Spectral gap of wires joined as a wheel with seven spokes

The wires are AB, AC, AD, AG, AH, BH, DE, GH of length 1; AE, AF, BC, CD, EF, FG of length 2. The Hamiltonian is −d²/dx², with ψ continuous and outgoing slopes that add up to zero at each vertex, so λ₁ = 0. Bound the gap λ₂. Does an extra wire raise it or lower it?

Bounds are rounded outwards (lower ones down, upper ones up). Percentages and ratios come from the printed bounds.

No single cut disconnects the graph, so rearrangement compares it with a ring of the same length 20: λ₂ ≥ π²/100 ≥ 0.0986.

From above, take ψ linear on each wire, with A = −2, B = −7, C = −8, D = −1, E = 6, F = 12, G = 1, H = −4.

wire | ℓ | ∫ψ′² | ∫ψ | ∫ψ²
AB | 1 | 25 | −9/2 | 67/3
AC | 1 | 36 | −5 | 28
AD | 1 | 1 | −3/2 | 7/3
AE | 2 | 32 | 4 | 56/3
AF | 2 | 98 | 10 | 248/3
AG | 1 | 9 | −1/2 | 1
AH | 1 | 4 | −3 | 28/3
BC | 2 | 1/2 | −15 | 338/3
BH | 1 | 9 | −11/2 | 31
CD | 2 | 49/2 | −9 | 146/3
DE | 1 | 49 | 5/2 | 31/3
EF | 2 | 18 | 18 | 168
FG | 2 | 121/2 | 13 | 314/3
GH | 1 | 25 | −3/2 | 13/3
all | 20 | 783/2 | 2 | 644

With its mean removed, λ₂ ≤ (783/2)/(644 − 2²/20) = 45/74 ≤ 0.6082.

On all such functions, ∫ψ′² − 0.6∫ψ² has the diagonal (4.2, 1.7, 1, 1.7, 1, 0.3, 1.7, 2.4) and the off-diagonals −1.1 for ℓ = 1 and −0.7 for ℓ = 2. Of its pivots 4.20, 1.41, 0.020, −68.0, 1.69, 0.308, 0.958, 0.273, one is negative, so these functions' gap exceeds 0.6. The rest of a general ψ vanishes at the vertices, adds its energy without a cross term, and costs at least π²/4. By Cauchy–Schwarz, 1/λ₂ ≤ 1/0.6 + 4/π², so λ₂ ≥ 0.4826. Dividing the wires into equal elements, the same two arguments give:

length | nodes | lower | upper | width/upper | time
1 | 14 | 0.515 | 0.544 | 5.3% | 2 ms
1/2 | 34 | 0.5191 | 0.5261 | 1.3% | 2 ms
1/4 | 74 | 0.5201 | 0.5219 | 0.34% | 5 ms
1/8 | 154 | 0.52034 | 0.52078 | 0.084% | 20 ms

On a wire of length ℓ, a solution of energy k² is fixed by its end values, which allows an exact count. The number of levels below k² is Σ⌊kℓ/π⌋ plus the number of negative Gaussian pivots of the vertex matrix with diagonal Σ cot kℓ and off-diagonals −1/sin kℓ.

Here every kℓ is below π, so only the pivots count.

k | pivots, A to H | count
0.7214 | 5.94, 2.02, 0.045, −59.5, 2.37, 0.385, 1.11, 0.00078 | 1
0.72141 | 5.94, 2.02, 0.045, −59.7, 2.37, 0.385, 1.11, −0.00071 | 2

The count alone gives 0.520417 ≤ λ₂ ≤ 0.520433, and its lower bound is 5.3 times the first one.

An extra wire adds both a connection and some length. The same count is repeated for four of the 28 pairs of vertices, starting where the trial ψ differs most.

added | ℓ | trial ψ at its vertices | new λ₂ ≥ | new λ₂ ≤ | change of midpoint
CF | 1 | −8, 12 | 0.66724 | 0.66725 | +28%
CF | 3 | −8, 12 | 0.57247 | 0.57248 | +10%
CF | 8 | −8, 12 | 0.17173 | 0.17174 | −67%
EH | 1 | 6, −4 | 0.54019 | 0.54020 | +3.8%
EH | 3 | 6, −4 | 0.52849 | 0.52850 | +1.6%
EH | 8 | 6, −4 | 0.17401 | 0.17402 | −67%
EF | 1 | 6, 12 | 0.48789 | 0.48790 | −6.3%
EF | 3 | 6, 12 | 0.38541 | 0.38542 | −26%
EF | 8 | 6, 12 | 0.15343 | 0.15344 | −71%
AH | 1 | −2, −4 | 0.51735 | 0.51736 | −0.59%
AH | 3 | −2, −4 | 0.49154 | 0.49155 | −5.5%
AH | 8 | −2, −4 | 0.17417 | 0.17418 | −67%

Among these, the largest rise is 28%, for CF of length 1, and the largest fall is 71%, for EF of length 8.